Bounds on ground-state correlations in the t–J model on the square-octagon lattice at n = 7/8

Spin-½ electrons move on an infinite two-dimensional lattice with sites A, B, C and D in each cell, and the operators c are projected so that no site is doubly occupied. Each cell's bonds, with the far end's cell offset in brackets, are of two types:
  α (in squares): A–B, A–D, B–C, C–D
  β (between squares): A–C(1,0), B–D(0,1)
Each site has three bonds.

  H = Σ_bonds [−t T_ij + J(S_i·S_j − (1/4) n_i n_j)],

with T_ij = Σ_σ (c†_iσ c_jσ + h.c.), n_i = n_i↑ + n_i↓ and S_i the spin at i. Here t = 1 and J = 0.2. There are n = 7/8 electrons per site, or 7/2 per cell, and e is the ground-state energy per site. What can be proved about ⟨S(A00)·S(B00)⟩ and ⟨n(A00) n(C10)⟩ and about other local means, in any ground state averaged over the translations and point symmetries of H? Sites are named by position, so B10 is site B of cell (1,0).

Bounds and proved ranges are rounded outwards (lower ends down, upper ends up), and a tiny safety margin can shift even round values. Percentages and ratios come from the printed numbers.

Averaging also over spin rotations changes none of the means bounded here. The state's expectation values (moments) have the given density, and obey four more kinds of constraint. Minimizing and maximizing a mean over all symmetric moments that do so is a semidefinite program, whose dual certifies the range.

Positivity: ⟨O†O⟩ ≥ 0 for every O on one bond, and for all linear combinations of the following. Operators are taken from windows: those of radius 0 to 6, counted in bonds, around the site A00 hold 1, 4, 9, 17, 28, 41 and 57 sites. The largest supplies c_i. That of radius 2 supplies S_i; n_i; c†_i c_j; c_i c_j; ñ_i c_j; S_i c_j. Here a pair i, j is a bond; ñ_i = n_i − 2/3. Adjoints and all spin components are included. Positivity is also imposed for all O on the sites A00 B00 C00 D00 D01. These involve 831 moments and give e ≥ −0.4873.

Energy: a ground state lies below every trial state. Uncorrelated sites, filled at random, have energy −147/2560. A Fermi sea with one fixed spin direction on each site in a tripled cell (a net spin of 0.27 per site, densities that differ by up to 0.22 on equivalent sites) gives e ≤ −0.3494. Separate strips holding 11/12 of the bonds, in matrix-product states of bond dimension 120, give e ≤ −0.4187. So the moments' energy is held below −0.4187.

Stationarity: ⟨[H, O]⟩ = 0 for every number-conserving O. A search among O of low degree gave 18 independent equations with no new moments, raising the bound to −0.4871.

Stability: the state is a ground state of H − μN for some chemical potential μ, so ⟨O†[H − μN, O]⟩ ≥ 0. This is imposed for linear combinations of one-site operators from the window of radius 2. Since μ is unknown, they have to conserve N. For Hermitian O it is the sum rule ⟨[O, [H, O]]⟩ ≥ 0:
  O = n(A00) gives 2⟨T(A00,B00)⟩ + ⟨T(A00,C10)⟩ ≥ 0;
  O = Sᶻ(A00) gives 0.5⟨T(A00,B00)⟩ − (4/15)⟨S(A00)·S(B00)⟩ + 0.25⟨T(A00,C10)⟩ − (2/15)⟨S(A00)·S(C10)⟩ ≥ 0.

The table has the proved ranges as constraints are added, and then as some are weakened again.
constraints | ⟨S(A00)·S(B00)⟩ | ⟨n(A00) n(C10)⟩ | seconds
single bonds and energy | −0.639 to 0.192 | 0.7499 to 0.8751 | <0.1
positivity and energy | −0.387 to 0.145 | 0.7499 to 0.8011 | 6
+ stationarity | −0.385 to 0.144 | 0.7499 to 0.7994 | 7
+ stability | −0.385 to 0.144 | 0.7499 to 0.7994 | 6
all four, with the mean-field ceiling −0.3494 | −0.407 to 0.192 | 0.7499 to 0.8271 | 6
no energy ceiling | −0.438 to 0.206 | 0.7499 to 0.8751 | 5
no energy ceiling and no stability | −0.438 to 0.219 | 0.7499 to 0.8751 | 4
For ⟨S(A00)·S(B00)⟩, stationarity narrows the range hardly at all. With no ceiling it is 1.2 times as wide. For ⟨n(A00) n(C10)⟩, stationarity narrows the range by 3.3%. With no ceiling it is 2.5 times as wide.

With all constraints, the proved ranges are these, beside uncertified values.
mean | bonds apart | proved range | best trial state | mean field
⟨T(A00,C10)⟩ | 1 | 0.089 to 0.251 | 0.197 | 0.153
⟨T(A00,B00)⟩ | 1 | 0.141 to 0.251 | 0.200 | 0.225
⟨T(A00,C00)⟩ | 2 | −0.251 to 0.168 | −0.046 | −0.213
⟨T(A00,D01)⟩ | 2 | −0.196 to 0.166 | 0.025 | −0.084
⟨S(A00)·S(B00)⟩ | 1 | −0.385 to 0.144 | −0.216 | 0.022
⟨S(A00)·S(C10)⟩ | 1 | −0.573 to 0.179 | −0.208 | 0.043
⟨S(A00)·S(C00)⟩ | 2 | −0.429 to 0.195 | 0.067 | 0.188
⟨S(A00)·S(D01)⟩ | 2 | −0.401 to 0.195 | 0.025 | 0.042
⟨n(A00) n(C10)⟩ | 1 | 0.7499 to 0.7994 | 0.7542 | 0.7603
⟨n(A00) n(B00)⟩ | 1 | 0.749 to 0.790 | 0.753 | 0.754
⟨n(A00) n(D01)⟩ | 2 | 0.749 to 0.804 | 0.759 | 0.766

The sign of the spin correlation is left open for ⟨S(A00)·S(B00)⟩, ⟨S(A00)·S(C10)⟩, ⟨S(A00)·S(C00)⟩ and ⟨S(A00)·S(D01)⟩. The ranges exclude none of the mean-field values. The energy itself is known to 19% of the 0.3613 gained over the uncorrelated sites: −0.4871 ≤ e ≤ −0.4187.